An exciton in a spherical nanocrystal with an ionized donor

An electron (1) and a hole (2) have the mass ratio m₂/m₁ = 7. In excitonic units, without image forces, H = −0.4375∇₁² − 0.0625∇₂² − 1/r₁ + 1/r₂ − 1/r₁₂, in the continuum ball r < 0.5, with ψ = 0 at its wall. Enclose E, the lowest L = 0 level.

Bounds are rounded outwards (lower ones, floors and orbital energies down, and upper ones and Ritz values up). Gaps and differences come from the printed numbers.

With T₁ and T₂ the kinetic terms, 0.2T₁ + 0.01T₂ − 1/r₁₂ is hydrogen-like with 1/μ = 0.17625, so it's at least −μ/2 ≥ −2.84. The rest, with 0.8T₁ and 0.99T₂, has independent particles. Their orbitals, bounded by local energies and named as in hydrogen, put floors under the first levels. The last column is an estimate from above, from the largest basis below.
level | orbitals | their energies | floor | Ritz value
1 | 1s 1s | 8.77, 6.71 | 12.64 | 15.52
2 | 1s 2s | 8.77, 15.54 | 21.47 | 24.19
3 | 2p 2p | 24.53, 8.55 | 30.24 | 36.37
4 | 1s 3s | 8.77, 28.69 | 34.62 | 37.47
5 | 2p 3p | 24.53, 19.34 | 41.03 | 47.31
Given a floor ρ under level 2, Temple's inequality is E ≥ ⟨H⟩ − variance/(ρ − ⟨H⟩) for ⟨H⟩ < ρ. Lehmann's method optimizes it, and can use any later floor that exceeds the previous level's Ritz value, as at levels 2, 3 and 5.

Let x₁, x₂ and x₁₂ be the distances in units of the radius. Trial functions are (1 − x₁)(1 − x₂) times a polynomial Q in them.
Q = 1 has, in the unit ball, ⟨−½∇₁²⟩ = 5, ⟨−½∇₂²⟩ = 5, ⟨1/x₁⟩ = 5/2, ⟨1/x₂⟩ = 5/2 and ⟨1/x₁₂⟩ = 25/14. In H these count 3.5, 0.5, −2, 2 and −2 times. So ⟨H⟩ ≈ 17.500 + 2.500 − 5.000 + 5.000 − 3.571, and E ≤ 16.43. With variance 69.49, Temple subtracts 69.49/5.041: E ≥ 2.6, which is weaker than level 1's floor.
Q = 2 + 3x₂ − x₁₂ has ⟨−½∇₁²⟩ = 113091/22426, ⟨−½∇₂²⟩ = 60654/11213, ⟨1/x₁⟩ = 29069/11213, ⟨1/x₂⟩ = 23642/11213 and ⟨1/x₁₂⟩ = 40961/22426. So ⟨H⟩ ≈ 17.650 + 2.705 − 5.185 + 4.217 − 3.653, and E ≤ 15.74. With variance 24.00, Temple subtracts 24.00/5.736: E ≥ 11.54, which is weaker than level 1's floor.
Q = 2 + 4x₁ + 20x₂ − 3x₁₂ − 4x₁² − 2x₁x₂ − 11x₂² − x₂x₁₂ + x₁₂² has ⟨−½∇₁²⟩ ≈ 5.01828, ⟨−½∇₂²⟩ ≈ 5.38050, ⟨1/x₁⟩ ≈ 2.59786, ⟨1/x₂⟩ ≈ 2.06557 and ⟨1/x₁₂⟩ ≈ 1.82880. So ⟨H⟩ ≈ 17.564 + 2.690 − 5.196 + 4.131 − 3.658, and E ≤ 15.54. With variance 2.189, Temple subtracts 2.189/5.939: E ≥ 15.16.

All Q up to a given degree, with gaps relative to ⟨1/r₁₂⟩ ≈ 3.67:
degree | functions | level whose floor is used | Lehmann lower | Ritz upper | relative gap | seconds, given the integrals
0 | 1 | 2 | 2 | 16.43 | 3.9 | 0.007
1 | 4 | 2 | 12.5 | 15.72 | 0.88 | 0.01
2 | 10 | 2 | 15.32 | 15.531 | 0.057 | 0.01
3 | 20 | 3 | 15.508 | 15.5197 | 0.0032 | 0.01
4 | 35 | 5 | 15.51735 | 15.518180 | 2.3e-4 | 0.02
5 | 56 | 5 | 15.518011 | 15.5181079 | 2.6e-5 | 0.02
7 | 120 | 5 | 15.5180934 | 15.5181005 | 1.9e-6 | 0.04
9 | 220 | 5 | 15.5180990 | 15.5181003 | 3.5e-7 | 0.08
The first of these printed bounds to beat the floor 12.64 is at degree 2.

At degree 5, keeping only some powers of x₁₂, with the best Ritz value standing for E:
powers | functions | Lehmann | Ritz | E − Lehmann | Ritz − E
0 only | 21 | 15.26 | 15.63 | 0.26 | 0.11
0, 2, 4 | 34 | 15.38 | 15.533 | 0.14 | 0.015
0, 1 | 36 | 15.489 | 15.5232 | 0.029 | 0.0051

The best function's kinetic energies are 17.57 and 2.701, and the central charge contributes −5.190 and 4.113 (uncertified). As the radius varies:
radius | lower | upper
0.3 | 48.1735 | 48.1736
0.4 | 25.7028 | 25.7030
0.5 | 15.5180 | 15.5182
0.6 | 10.1041 | 10.1042